7 repelling beads joined by 9 springs

Classical beads a to g move in three dimensions. Each of the springs ab, ae, bc, bf, cd, de, df, dg, ef has the energy r²/2, and each of the 21 pairs of beads adds 1/r, r being their distance. Springs can cross. Enclose the lowest energy E₀.

Bounds are rounded outwards (lower ones down, upper ones up), the best c down, and energies in other dimensions up. Gaps come from the printed bounds.

For any w > 0, 1/r ≥ m(w) − wr²/2 with m = (3/2)w^(1/3), and equality at w = 1/r³. Giving each pair a weight w leaves Σ m(w) plus a quadratic form in the positions, with the matrix Ω = L − L(w), where L is the springs' graph Laplacian and L(w) that of the weights. So Ω ⪰ 0 proves E₀ ≥ Σ m(w).

Equal weights. The degrees are 2, 3, 2, 4, 3, 3, 1, and det(λ − L) = λ(λ⁶ − 18λ⁵ + 127λ⁴ − 446λ³ + 816λ² − 730λ + 245). Its lowest nonzero root, 0.8244, must cover the eigenvalue 7w of L(w), so w = 0.1177 (rounded down) and E₀ ≥ 15.43.

Paths. There are 9, 10, 2 pairs at graph distances D = 1, 2, 3. Try w = c/D³. By Cauchy–Schwarz a pair's r² is at most D times the sum of r² along a shortest path, so it loads each spring there by c/D², shared equally among such paths. The loads, divided by c, are
dg: 1 + 3/4 + 2/9 = 1.9722
de: 1 + 3/4 + 1/9 = 1.8611
cd: 1 + 3/4 + (1/2)/9 = 1.8056
ae: 1 + 2/4 + 1/9 = 1.6111
bc bf df: 1 + 2/4 + (1/2)/9 = 1.5556
ab: 1 + 2/4 = 1.5
ef: 1 + 1/4 = 1.25
Loads up to 1 keep Ω ⪰ 0, so c ≈ 0.5070. The unrounded c gives m ≈ 1.1961, 0.5981, 0.3987 and E₀ ≥ 17.54. Testing Ω directly allows c = 0.6063, for 18.62.

Free weights. E is convex in the Gram matrix of the beads, so its minimum in 6 dimensions is easy to find, and its unrounded distances give the best w, here rounded down.
pairs | D | r | w | m
ab | 1 | 1.204 | 0.573 | 1.2459
ae | 1 | 1.221 | 0.549 | 1.2282
bc | 1 | 1.213 | 0.56 | 1.2364
bf | 1 | 1.195 | 0.585 | 1.2545
cd | 1 | 1.302 | 0.452 | 1.1512
de | 1 | 1.296 | 0.459 | 1.1571
df | 1 | 1.136 | 0.682 | 1.3203
dg | 1 | 1.293 | 0.462 | 1.1596
ef | 1 | 1.038 | 0.894 | 1.4450
ac | 2 | 2.177 | 0.0969 | 0.6890
ad | 2 | 2.222 | 0.0911 | 0.6749
af | 2 | 1.624 | 0.233 | 0.9230
bd | 2 | 1.783 | 0.176 | 0.8406
be | 2 | 1.558 | 0.264 | 0.9623
ce | 2 | 1.961 | 0.132 | 0.7637
cf | 2 | 1.546 | 0.27 | 0.9695
cg | 2 | 2.294 | 0.0827 | 0.6535
eg | 2 | 2.387 | 0.0735 | 0.6283
fg | 2 | 2.322 | 0.0798 | 0.6458
ag | 3 | 3.456 | 0.0242 | 0.4339
bg | 3 | 3.057 | 0.035 | 0.4907
Ω has the diagonal 0.433, 0.807, 0.406, 1.678, 0.629, 0.256, 0.243, and exact elimination finds only the positive pivots 0.433, 0.386, 0.08, 0.06, 0.004, 0.0009. So E₀ ≥ 19.8734. Weights of 14 digits (<0.01 s) give 19.881604, and with the best of 150 descents in 3D,
19.881604 ≤ E₀ ≤ 19.881605.

Relative to the upper bound, the gap is 22% with equal weights, 12% with paths, 6.3% with the best c and under 0.0001% with free weights. The relaxed optimum spans 3 dimensions (numerically), with Σx² = 7.64, 2.46, 0.628 along its principal axes. The best energies found in 1D (23.7903) and in 2D (20.0636) obey the same bound.